Quantum Max Cut on a graph with 10 vertices and 15 edges

On 10 qubits, hᵢⱼ = (1 − SWAPᵢⱼ)/2 projects on a singlet. Bound the top eigenvalue λ of Σ hᵢⱼ over the 15 edges 1–2, 1–7, 2–3, 3–4, 3–10, 4–5, 4–6, 5–6, 5–10, 6–7, 6–9, 7–8, 8–9, 8–10, 9–10.

Bounds are rounded outwards (lower ones down, upper ones up). Percentages come from the printed bounds, and the share of λ that the matching achieves is rounded down.

Any state's score bounds λ from below. A maximum cut, {1,3,5,6,8} | {2,4,7,9,10}, misses 5–6, 9–10, and scores 13/2 as a product state. Singlets on the matching 1–2, 3–10, 4–5, 6–9, 7–8 leave 1/4 on the other edges, and score 5 + 10/4 = 7.5.

From above, a star of d edges has Σh ≤ (d+1)/2, so the positive parts of 2⟨h⟩ − 1 form a fractional matching. Its dual, yᵢ + yⱼ ≥ 1 with y = 1/2 on every vertex, gives λ ≤ (15 + 5)/2 = 10.

Squares of Hermitian operators are nonnegative, and expand by h² = h and {hᵢⱼ, hᵢₖ} = (hᵢⱼ + hᵢₖ − hⱼₖ)/2. Images are under (1 2)(3 7)(4 8)(5 9)(6 10).
  (4 − 3h₁,₂ − 2h₁,₇)² = 16 − 12h₁,₂ − 9h₁,₇ − 3h₂,₇, weight 8, 2 images
  (2 − (h₃,₄ + h₄,₅ + h₄,₆))² = 4 − 2(h₃,₄ + h₄,₅ + h₄,₆) − 0.5(h₃,₅ + h₃,₆ + h₅,₆), weight 14, 2 images
  (6 − 3h₄,₅ − 2h₅,₆ − 4h₅,₁₀)² = 36 − 18h₄,₅ − 13h₅,₆ − 22h₅,₁₀ − 3h₄,₆ − 6h₄,₁₀ − 4h₆,₁₀, weight 4, 2 images
  (5 − 2(h₁,₇ + h₆,₇) − 3h₇,₈)² = 25 − 11(h₁,₇ + h₆,₇) − 15h₇,₈ − 2h₁,₆ − 3(h₁,₈ + h₆,₈), weight 11, 2 images
  (8 − 3(h₃,₁₀ + h₈,₁₀) − 5h₅,₁₀ − 2h₉,₁₀)² = 64 − 24(h₃,₁₀ + h₈,₁₀) − 35h₅,₁₀ − 17h₉,₁₀ − 7.5(h₃,₅ + h₅,₈) − 4.5h₃,₈ − 3(h₃,₉ + h₈,₉) − 5h₅,₉, weight 3, 2 images
  (3 − 2(h₄,₅ + h₄,₆ + h₅,₆))² = 9 − 6(h₄,₅ + h₄,₆ + h₅,₆), weight 14, 2 images
The weighted sum is ≥ 0, with constant 2×8×16 + 2×14×4 + 2×4×36 + 2×11×25 + 2×3×64 + 2×14×9 = 1842. Dropping non-edges, each coefficient of −h should reach 193:
  1–2: 2×8×12 = 192, short by 1
  1–7, 2–3: 8×9 + 11×11 = 193
  3–4, 7–8: 14×2 + 11×15 = 193
  3–10, 6–7: 11×11 + 3×24 = 193
  4–5, 8–9: 14×2 + 4×18 + 3×3 + 14×6 = 193
  4–6, 8–10: 14×2 + 4×3 + 3×24 + 14×6 = 196
  5–6, 9–10: 14×0.5 + 4×13 + 3×17 + 14×6 = 194
  5–10, 6–9: 4×22 + 3×35 = 193
Since h ≤ 1, λ ≤ (1842 + 1)/193 < 9.5493.

Diagonalization certifies 8.88823 ≤ λ ≤ 8.88824. Measured from the lower end, the stars are 13% off and these squares 7.4%. At level k of a hierarchy, a semidefinite program finds the best sum of squares of degree-k polynomials in Paulis or swaps:
  Pauli level 1 (25 moments): λ ≤ 12.4449, 40% off
  swap level 1 (355 moments): λ ≤ 9.0113, 1.4% off
  Pauli level 2 (355 moments, 0.2 s): λ ≤ 8.9175, 0.33% off
  swap level 1 plus products of two edges (1211 moments, 1 s): λ ≤ 8.88824, <0.001% off

Uncertified ⟨h⟩ at swap level 1 (in brackets, the top eigenstate), for one edge of each symmetry class: 0.82 (0.84) on 1–2, 0.59 (0.55) on 1–7, 0.74 (0.73) on 3–4, 0.59 (0.61) on 3–10, 0.62 (0.65) on 4–5, 0.40 (0.35) on 4–6, 0.38 (0.34) on 5–6, 0.78 (0.78) on 5–10.

Total spin 5 scores 0. For each lower total spin S, the top eigenvalue, and its bound from swap level 1 with ⟨hS²⟩ = S(S+1)⟨h⟩ imposed:
  S = 4, irrep [9,1], dimension 10 − 1 = 9: x/2 ≈ 2.906, where x⁴ − 14x³ + 67x² − 124x + 65 = 0; bound 2.981
  S = 3, irrep [8,2], dimension 45 − 10 = 35: 5.420; bound 5.596
  S = 2, irrep [7,3], dimension 120 − 45 = 75: 7.086; bound 7.423
  S = 1, irrep [6,4], dimension 210 − 120 = 90: 8.286; bound 8.573
  S = 0, irrep [5,5], dimension 252 − 210 = 42: 8.888; bound 8.992
Only S = 0 has a bound reaching λ.

By the printed squares alone, the matching achieves 7.5/9.5493 ≥ 78.5% of λ.